Bounds on the pair-binding energy of an 11-site piece of the triangular lattice in the attractive Hubbard model

The sites, with one orbital each, lie on a triangular grid:

 1   2       3   4
   5   6   7   8
     9  10
          11

The 17 nearest-neighbour bonds are 1–2, 3–4, 5–6–7–8, 9–10–11, 1–5, 2–5, 2–6, 3–7, 3–8, 4–8, 5–9, 6–9, 6–10 and 7–10. The Hamiltonian is H = −t Σ hᵢⱼ + U Σ nᵢ↑nᵢ↓, where hᵢⱼ = Σσ (c†ᵢσ cⱼσ + h.c.) hops along a bond. Here t = −1 and U = −1, so energies are in units of |t|.

E(N) is the lowest energy of this finite lattice model with N electrons and any spin. We bound Δ = E(12) + E(10) − 2E(11).

Bounds are rounded outwards (lower ones down, upper ones up). Differences and percentages come from the printed numbers.

The one-electron levels are −2.1353, −1.9175, −1.4225, −1 (twice), −0.5891, 0.1376, 0.3021, 1.5775, 2.5185 and 3.5287, so 11 free electrons leave an open shell, with one in the orbital at −0.5891. Site by site, the frontier orbital is (0.51, −0.48, 0.11, −0.38, 0.18, −0.41, 0.20, 0.11, 0.27, 0.06, −0.11) at −0.5891.

energy | N = 10 | N = 11 | N = 12 | second difference
free electrons | −14.9506 | −15.5397 | −16.1288 | 0.0000
least interaction energy | −5 | −5 | −6 | −1
best determinant found (upper bounds) | −17.488 | −18.440 | −19.598 | −0.206
Lanczos vector (upper bounds) | −17.630 | −18.566 | −19.734 | −0.232

The Lanczos vectors have spins 0, 1/2 and 0. To prove Δ < 0, a lower bound on E(11) must exceed the mean of its neighbours' upper bounds, −18.682. For each N we minimize ⟨H⟩ over moments for which ⟨A†B⟩ is a positive semidefinite matrix and ⟨A†(Σnᵢ − N)⟩ = 0, averaging over the symmetry (3↔8), and verify the dual solution in interval arithmetic. For N = 11 every multiplet has a member with total Sᶻ = ½, so that is fixed too. Rung 0 draws A and B from 1, cᵢσ, nᵢ, nᵢ↑nᵢ↓, cᵢ↑cᵢ↓ and the spins Sᵢ, and each later rung adds a family, all together with adjoints, spin-rotated images and i ↔ j.

rung | added | most moments | seconds | E(10) ≥ | E(11) ≥ | E(12) ≥ | Δ ≥ | Δ ≤
0 | – | 625 | 0.4 | −19.951 | −20.540 | −22.129 | −4.948 | 3.716
1 | nᵢ↓cᵢ↑ on the 11 sites | 899 | 0.6 | −17.860 | −18.765 | −19.881 | −0.609 | 0.166
2 | c†ⱼ↓cᵢ↑cᵢ↓ on the 17 bonds | 2517 | 11 | −17.810 | −18.714 | −19.854 | −0.532 | 0.064

No rung decides the sign of Δ, which the trial states put at −0.232. The last brackets on the three energies are 0.180, 0.148 and 0.120 wide, which makes that on Δ 0.596 wide, or 257% of the trial states' |Δ|.

Rung 2 gives these bounds when it is told less about the sector. With only the mean number fixed, it admits an equal mixture of 10 and 12 electrons, so no list of operators could prove Δ < 0.

rung 2 with | E(10) ≥ | E(11) ≥ | E(12) ≥ | Δ ≥ | Δ ≤
no condition on Sᶻ | −17.810 | −18.916 | −19.854 | −0.532 | 0.468
only ⟨Σnᵢ⟩ = N | −17.810 | −18.916 | −19.855 | −0.533 | 0.468

These are some of the last rung's uncertified moments, with the symmetry-averaged trial states' in brackets.

moment | N = 10 | N = 11 | N = 12
⟨n₁⟩ | 0.598 (0.488) | 0.871 (0.884) | 1.152 (1.191)
⟨n₂⟩ | 0.834 (0.728) | 1.031 (1.017) | 1.214 (1.232)
⟨n₃⟩ | 1.319 (1.384) | 1.363 (1.385) | 1.383 (1.395)
⟨n₄⟩ | 0.716 (0.732) | 0.832 (0.810) | 0.975 (0.962)
⟨n₅⟩ | 1.219 (1.285) | 1.244 (1.276) | 1.280 (1.292)
⟨n₆⟩ | 1.003 (0.978) | 1.102 (1.099) | 1.284 (1.309)
⟨n₇⟩ | 0.783 (0.757) | 0.831 (0.794) | 0.856 (0.812)
Σ⟨nᵢ↑nᵢ↓⟩ | 3.166 (2.878) | 3.449 (3.189) | 3.990 (3.783)

Around other electron numbers, rung 2 gives:

N | E(N) ≥ | E(N) ≤ | Δ ≥ | trial Δ | Δ ≤
7 | −13.570 | −13.363 | – | – | –
8 | −15.169 | −14.910 | −0.120 | 0.298 | 0.816
9 | −16.370 | −16.159 | −0.661 | −0.222 | 0.200
10 | −17.810 | −17.630 | 0.176 | 0.535 | 0.895
11 | −18.714 | −18.566 | −0.532 | −0.232 | 0.064
12 | −19.854 | −19.734 | 0.575 | 0.861 | 1.101
13 | −20.179 | −20.041 | −0.546 | −0.259 | 0.017
14 | −20.774 | −20.607 | 0.240 | 0.450 | 0.784
15 | −20.795 | −20.723 | – | – | –